Bounds on the spin states of ions of spin 1/2 and 1 joined by a ligand at 105°

The cluster has five orbitals and seven electrons, with model parameters in eV:
- ion A: orbital d₁ at ε = 0; U = 5
- ligand L: orbitals x and y at ε = −6; U = 3, J = 0.6
- ion B: orbitals d₁ and d₂ at ε = −3.4; U = 5, J = 0.8
Each atom has Σ εᵢnᵢ + U Σ nᵢ↑nᵢ↓, plus Kanamori's (U − 5J/2)nᵢnⱼ − 2J Sᵢ·Sⱼ + J(c†ᵢ↑c†ᵢ↓cⱼ↓cⱼ↑ + h.c.) for each pair of its orbitals. The hopping −t Σσ (c†ᵢσ cⱼσ + h.c.) has t = 0.63 for A(d₁)–L(x); t = −0.63 for B(d₁)–L(x); t = 0.49 for A(d₁)–L(y) and B(d₁)–L(y).

E(S) is this finite model's lowest energy with total spin S, measured from −16.2 eV, the rounded minimum without hopping. Which spin is lowest, and how much of the Hilbert space does a proof need?

Bounds are rounded outwards (lower ones down, upper ones up, after a tiny safety margin that can shift even round values). Differences and percentages come from the printed numbers.

Write n(s) for an atom with n electrons and spin s. The atomic multiplets used below are
- A: 0(0) at 0; 1(1/2) at 0; 2(0) at 5
- L: 2(1) at −10.8; 2(0) at −9.6 and −8.4; 3(1/2) at −12; 4(0) at −12
- B: 1(1/2) at −3.4; 2(1) at −4.2; 2(0) at −2.6; 3(1/2) at 0.8

Sort the states of spin S into classes by the multiplet on each atom. If a state's parts have lengths xₖ, then ⟨H⟩ ≥ Σ fₖxₖ² − 2Σ τₖₗxₖxₗ, where fₖ is class k's atomic energy and τₖₗ, for l < k, is the norm of the hopping between two classes. So this comparison matrix's lowest eigenvalue bounds E(S) from below. H also conserves the parity of the electron count in each of {A(d₁), L(x), L(y), B(d₁)} and B(d₂), so each parity sector can have its own matrix, and E(S) is at least the least of their bounds. Numerically a lowest state lies in (even, odd) for S = 1/2 and 3/2. There the matrix has 10 classes for S = 1/2 and four classes for S = 3/2.

class | A L B | f | τ to earlier rows, S = 1/2 | τ to earlier rows, S = 3/2 | x² at the bound, S = 1/2 | true weight
1 | 1(1/2) 4(0) 2(1) | 0 | – | – | 0.934 | 0.953
2 | 1(1/2) 4(0) 2(0) | 1.6 | – | no such state | 0.007 | <10⁻⁵
3 | 0(0) 4(0) 3(1/2) | 5 | – | no such state | 0.001 | 0.00006
4 | 1(1/2) 3(1/2) 3(1/2) | 5 | 0.798 to 1, 0.798 to 2, 1.13 to 3 | 0.798 to 1 | 0.031 | 0.023
5 | 2(0) 3(1/2) 2(1) | 5 | 0.798 to 1 | 0.798 to 1 | 0.025 | 0.023
6 | 2(0) 4(0) 1(1/2) | 5.8 | 0.977 to 5 | no such state | 0.0007 | 0.00004
7 | 2(0) 3(1/2) 2(0) | 6.6 | 0.798 to 2, 0.564 to 6 | no such state | 0.0002 | <10⁻⁵
8 | 2(0) 2(1) 3(1/2) | 11.2 | 0.798 to 4, 0.399 to 5, 0.691 to 7 | 0.798 to 4, 0.798 to 5 | 0.0003 | 0.0001
9 | 2(0) 2(0) 3(1/2) | 12.4 | 0.798 to 4, 0.691 to 5, 0.399 to 7 | no such state | 0.0004 | 0.0003
10 | 2(0) 2(0) 3(1/2) | 13.6 | 0.798 to 4, 0.691 to 5, 0.399 to 7 | no such state | 0.0003 | 0.00002

With their entries unrounded, the matrices' lowest eigenvalues are at least −0.27488 and −0.24802. Next, keep all states below a cut in f. Alone they give an upper bound. Keeping their coupling to the rest, whose own block is replaced by floors from its comparison matrix, gives a lower bound. For S = 1/2 the cuts keep 1, 3, 18, 24 and 37 of 40 states. The last row is a verified diagonalization, and the others took 0.1 s in all.

method | E(1/2) | E(3/2)
classes by charge alone | ≥ −0.39113 | ≥ −0.24908
classes by multiplet | ≥ −0.28614 | ≥ −0.24908
classes by multiplet and parity | ≥ −0.27488 | ≥ −0.24802
cut at 1 eV | [−0.275, 0.001] | [−0.249, 0.001]
cut at 3 eV | [−0.275, 0.001] | [−0.249, 0.001]
cut at 6 eV | [−0.24844, −0.24346] | [−0.24772, −0.24299]
cut at 10 eV | [−0.24829, −0.24346] | [−0.24772, −0.24299]
cut at 16 eV | [−0.24829, −0.24828] | [−0.24772, −0.24771]
all states | [−0.248283, −0.248282] | [−0.247714, −0.247713]

For S = 1/2 the multiplet bound in the sector shown misses the last row's upper end by 0.026598 eV, or 11% of |E(1/2)|, which measures the gain from hopping. Making the true state's couplings between classes all negative changes nothing, so the slack comes from its parts not attaining the norms and floors. The ground state is a doublet, and the quartet is 0.568 to 0.570 meV higher. Given its upper bound, the rows down to classes by multiplet and parity already exclude the other spin shown.

With every hopping scaled, the bound by multiplet and parity and a numerical eigenvector give these brackets.

factor | E(1/2) | E(3/2) | width/|E(1/2)|
0.25 | [−0.01601, −0.01589] | [−0.01590, −0.01589] | 0.76%
0.5 | [−0.0650, −0.0632] | [−0.06326, −0.06323] | 2.8%
1.5 | [−0.672, −0.542] | [−0.5412, −0.5398] | 24%
2 | [−1.289, −0.929] | [−0.9257, −0.9222] | 39%